Effective mass along ∇y from the ground state's density, in a rectangular lattice with plane group p2mg

In the infinite continuum, H = −∇² + (∇²√ρ)/√ρ has ground state √ρ, where

ρ = 1 + 0.7 C₁ + 0.3 C₂
C₁ = cos y
C₂ = sin x sin y

The coordinates are the phases of the reciprocal basis vectors, in which ∇² = ∂x² + 0.5∂y². For small k along ∇y the lowest band is φ|k|². Bound φ = m/m*, which is also a mean-field condensate's superfluid fraction at this density.

Bounds are rounded outwards (lower ones down, upper ones up). Percentages come from the printed numbers.

For periodic u, the state √ρ exp(iκ(y + u)) has energy κ²J, where J = ⟨ρ|∇(y + u)|²⟩ is a mean over the cell. The best u is exact to order κ², so φ = min J/0.5. Subdividing the cell proves 0.23 ≤ ρ ≤ 1.77, so φ ≥ 0.23. By Cauchy–Schwarz, any conserved current also gives a lower bound. A uniform one gives φ ≥ 1/⟨1/ρ⟩ ≥ 0.68, and straight streamlines (Leggett) the mean of each line's harmonic mean, φ ≥ 0.68. At fixed y, ρ averages to 1 + 0.7 cos y, so the best u(y) gives the harmonic mean of that, φ ≤ 0.72.

Any u has a residual r = ∇·ρ∇(y + u), and correcting it would lower J by exactly ⟨r (−∇·ρ∇)⁻¹ r⟩. Replacing ρ there by its extremes puts the minimum between J − R/0.23 and J − R/1.77, where R = ⟨r (−∇²)⁻¹ r⟩. These six waves are needed, with −∇²f = tf:

wave | t | mean square
f₁ = sin y | 0.5 | 1/2
f₂ = sin x cos y | 1.5 | 1/4
f₃ = sin x | 1 | 1/2
f₄ = sin 2y | 2 | 1/2
f₅ = sin x cos 2y | 3 | 1/4
f₆ = cos 2x sin 2y | 6 | 1/4

∇y·∇C₁ = −0.5 f₁ and ∇y·∇C₂ = 0.5 f₂. So u = 0 has r = −0.35 f₁ + 0.15 f₂ and R = 0.35²×(1/2)/0.5 + 0.15²×(1/4)/1.5 ≈ 0.1263, giving −0.10 ≤ φ ≤ 0.86, which gains nothing from below. Next vary u in f₁ and f₂.

−∇·(C₁∇f₁) = (1/2) f₄
−∇·(C₂∇f₁) = −(1/2) f₅
−∇·(C₁∇f₂) = (1/2) f₃ + f₅
−∇·(C₂∇f₂) = (1/4) f₄ − (3/4) f₆

With coefficients c₁ and c₂, J = 0.5 + 0.35 c₁ − 0.075 c₂ + 0.25 c₁² + 0.375 c₂². Near its minimum, u = −0.7 f₁ + 0.1 f₂ has J ≈ 0.374 and
r = −0.035 f₃ + 0.2375 f₄ − 0.175 f₅ + 0.0225 f₆.
Then R ≈ 0.01729 (81.6% from f₄, 14.8% from f₅, 3.54% from f₃ and the rest from f₆), so 0.59 ≤ φ ≤ 0.73. The best u has the symmetry of ∇y·∇ρ, and all such waves up to a cutoff give:

symmetrized waves in u | J/0.5 ≤ | φ ≥ | φ ≤ | width/(1 − φ) | time
3 with t ≤ 1.5 | 0.75 | 0.59 | 0.73 | 46% | 1 ms
7 with t ≤ 4.5 | 0.703 | 0.688 | 0.702 | 4.6% | 1 ms
16 with t ≤ 12 | 0.69848 | 0.69753 | 0.69836 | 0.27% | 0.8 ms
37 with t ≤ 28.5 | 0.6981603 | 0.6981519 | 0.6981592 | 0.0024% | 1 ms

So 1.432338 ≤ m*/m ≤ 1.432354. Second order in ρ − 1 gives 1 − 0.1263/0.5, which is provably too high, by about 16% of 1 − φ. Along ∇x, φ lies in [0.982, 0.983], so that direction is lighter.

Changing the modulation gives:

ρ | second order | certified φ
1 + 0.35 C₁ + 0.15 C₂ | 0.937 | [0.934, 0.935]
1 + 0.3 C₂ | 0.993 | [0.992, 0.993]
1 + 0.7 C₁ | 0.755 | [0.714, 0.715]